Josephson array at offset charge 1/2 on the two-leg ladder: moment bootstrap

On the infinite two-leg ladder, each site has a phase θ and an integer charge n = −i∂/∂θ. A site has 2 leg bonds and 1 rung bond. With ν = n − 1/2 and θ_ij = θ_i − θ_j,
H = ½ Σ ν_i² − 0.2 Σ_leg cos θ_ij − 0.4 Σ_rung cos θ_ij.
Bound the ground-state energy per site, e.

Bounds and proved ranges are rounded outwards (lower ends down, upper ends up). Gaps come from the rounded bounds.

A first lower bound is an uncertainty relation. Let C + iS = 0.2 Σ_leg exp i(θ − θ_j) + 0.4 exp i(θ − θ_rung) around a site, so that C² + S² ≤ 0.64. For A = ν − i(0.6)S, A†A ≥ 0 reads ν² ≥ 0.6C − 0.36S². A site's energy is at least ½ν² − ½C ≥ 0.18C² − 0.2C − 0.1152, so e ≥ −0.171. Using instead ν² ≥ 1/4 and C ≤ 0.8 gives −0.275.

Trial states give the upper bounds −0.0177 from a mean-field product with ⟨n⟩ = 0.50 and |⟨exp iθ⟩| = 0.68; −0.0335 from a product of clusters of 4 sites; −0.0339, −0.0389, −0.0398 and −0.0401 from matrix-product states of bond dimension 2, 4, 8 and 12.

The bootstrap works with the moments of a large periodic lattice's ground state, which stays a ground state when averaged over the space group, complex conjugation, the global phase and (θ, ν) → (−θ, −ν). Let 1 be a neighbour of site 0 across a leg bond and 2 be a neighbour across a rung bond, with a prime for another such neighbour, and average over the choices. Products are Weyl-ordered. Then
e = ½⟨ν²⟩ − 0.2⟨cos(θ₀ − θ₁)⟩ − 0.2⟨cos(θ₀ − θ₂)⟩.
Minimizing this under constraints that the ground state obeys gives a lower bound. For any operators O, the matrix ⟨O†O′⟩ is positive (positivity), and ⟨[H, O]⟩ = 0 (stationarity). As no O can lower the energy, the matrix G(O, O′) = ½⟨O†[H, O′] + O′†[H, O]⟩ is positive too (stability). For example,
⟨[H, ν₀ exp i(θ₀ − θ₁)]⟩ = −0.1 − 0.1⟨cos(θ₁ − θ₁′)⟩ − 0.2⟨cos(θ₁ − θ₂)⟩ − ⟨ν₀ν₁ cos(θ₀ − θ₁)⟩ + ⟨ν₀² cos(θ₀ − θ₁)⟩ + 0.1⟨cos(2θ₀ − 2θ₁)⟩ + 0.1⟨cos(2θ₀ − θ₁ − θ₁′)⟩ + 0.2⟨cos(2θ₀ − θ₁ − θ₂)⟩ = 0
⟨[H, ν₀ exp i(θ₀ − θ₂)]⟩ = −0.2 − 0.2⟨cos(θ₁ − θ₂)⟩ − ⟨ν₀ν₂ cos(θ₀ − θ₂)⟩ + ⟨ν₀² cos(θ₀ − θ₂)⟩ + 0.2⟨cos(2θ₀ − 2θ₂)⟩ + 0.2⟨cos(2θ₀ − θ₁ − θ₂)⟩ = 0
G(ν, ν) = 0.2⟨cos(θ₀ − θ₁)⟩ + 0.2⟨cos(θ₀ − θ₂)⟩
G(exp(iθ), exp(iθ)) = 1/2
G(ν exp(iθ), ν exp(iθ)) = 1/8 + (3/2)⟨ν²⟩ + 0.2⟨cos(θ₀ − θ₁)⟩ + 0.2⟨cos(θ₀ − θ₂)⟩
G(exp(iθ), ν exp(iθ)) = 1/4 + ⟨ν²⟩

The first rung is positivity for the operators 1, ν₀, and ν_j and exp ±iθ_0j for the 3 neighbours j of site 0. Later rungs add stationarity and stability, which grow with the moments in use, and these groups of operators (not counting any that the first rung has):
phases (28 operators): exp iθ within seven steps
far (48 operators): ν and exp iθ_ij on bonds with an end within three steps
two-step (14 operators): exp iθ_ik for two-step paths ijk that contain site 0
doubles (24 operators): exp 2iθ_ij on bonds at site 0, and exp ±i(θ_ji + θ_jk) for paths ijk that contain site 0
kicks (20 operators): exp iθ_i times 1, ν_i, ν_j or exp iθ_ij on the same bonds
currents (12 operators): ν_i exp ±iθ_ij there
integers: ⟨O†N(N − 1)O′⟩ is positive for phase factors O, as N = n₀ or n₀ + n_j is a whole number
Each dual certificate is checked in interval arithmetic. Its residual is controlled by a priori bounds from ⟨ν²⟩ ≤ 1.1, which holds because e is at most the energy of n = 0.

Each row keeps the earlier constraints. Where there was a choice, the first column shows the gap that each candidate would leave, and the best was taken. Gaps to −0.0401 are relative to the best trial state's gain over the state n = 0, which is 1/8 + 0.0401 = 0.1651.
gap if added | added | moments | largest matrix | e ≥ | gap | seconds (other candidates excluded)
– | first rung | 13 | 11 | −0.1397 | 60% | 0.01
phases 60%, far 53%, two-step 49%, doubles 41%, kicks 35%, currents 36%, integers 54%, stationarity 60%, stability 60% | kicks | 40 | 20 | −0.0986 | 35% | 0.02
phases 31%, far 33%, two-step 34%, doubles 35%, currents 35%, integers 26%, stationarity 35%, stability 34% | integers | 71 | 20 | −0.0836 | 26% | 0.04
phases 20%, far 24%, two-step 25%, doubles 26%, currents 20%, stationarity 22%, stability 22% | phases | 131 | 44 | −0.0724 | 20% | 0.08
far 20%, two-step 20%, doubles 20%, currents 12%, stationarity 16%, stability 16% | currents | 133 | 44 | −0.0602 | 12% | 0.08
far 12%, two-step 11%, doubles 12%, stationarity 12%, stability 12% | two-step | 205 | 44 | −0.0589 | 11% | 0.1
far 11%, doubles 11%, stationarity 11%, stability 11% | doubles | 285 | 61 | −0.0584 | 11% | 0.2
far 11%, stationarity 11%, stability 11% | stability | 544 | 61 | −0.0577 | 11% | 0.6
far 10%, stationarity 10% | far | 816 | 109 | −0.0567 | 10% | 1
– | stationarity | 816 | 109 | −0.0563 | 9.8% | 2
The last rung has 111 stationarity equations. Its gap is 23% without integers, 12% without currents, 11% without doubles, 10% without two-step, 10% without far, 10% without stability, 10% without stationarity, 9.9% without kicks and 9.9% without phases.

Some optimal moments of the first and last rungs follow. They are uncertified, and quantities at an optimum use their unrounded values. Extremizing a moment on the last rung, with the energy held below the best trial state's, proves a range for it. A dash marks a first-rung moment that isn't in e.
moment | first rung | last rung | proved range
⟨ν²⟩ | 0.153 | 0.307 | 0.282 to 0.369
⟨cos(θ₀ − θ₁)⟩ | 0.53 | 0.49 | 0.35 to 0.55
⟨cos(θ₀ − θ₂)⟩ | 0.55 | 0.56 | 0.43 to 0.61
⟨ν₀ν₁⟩ | – | −0.05 | −0.13 to 0.05
⟨cos(2θ₀ − 2θ₁)⟩ | – | 0.04 | −0.04 to 0.12
At the last optimum, G(exp(iθ), ν exp(iθ))² ≤ G(exp(iθ), exp(iθ)) G(ν exp(iθ), ν exp(iθ)) reads 0.557² ≤ 0.500 × 0.795. In all, −0.0563 ≤ e ≤ −0.0401.

With kicks, integers, phases, currents and two-step added, at other Josephson couplings:
factor | e ≥ | trial state's e | ⟨ν²⟩
1/4 | 0.0865 | 0.0916 | 0.249 to 0.280
1/2 | 0.0428 | 0.0526 | 0.250 to 0.328
2 | −0.299 | −0.263 | 0.29 to 0.66
4 | −0.857 | −0.826 | 0.46 to 0.92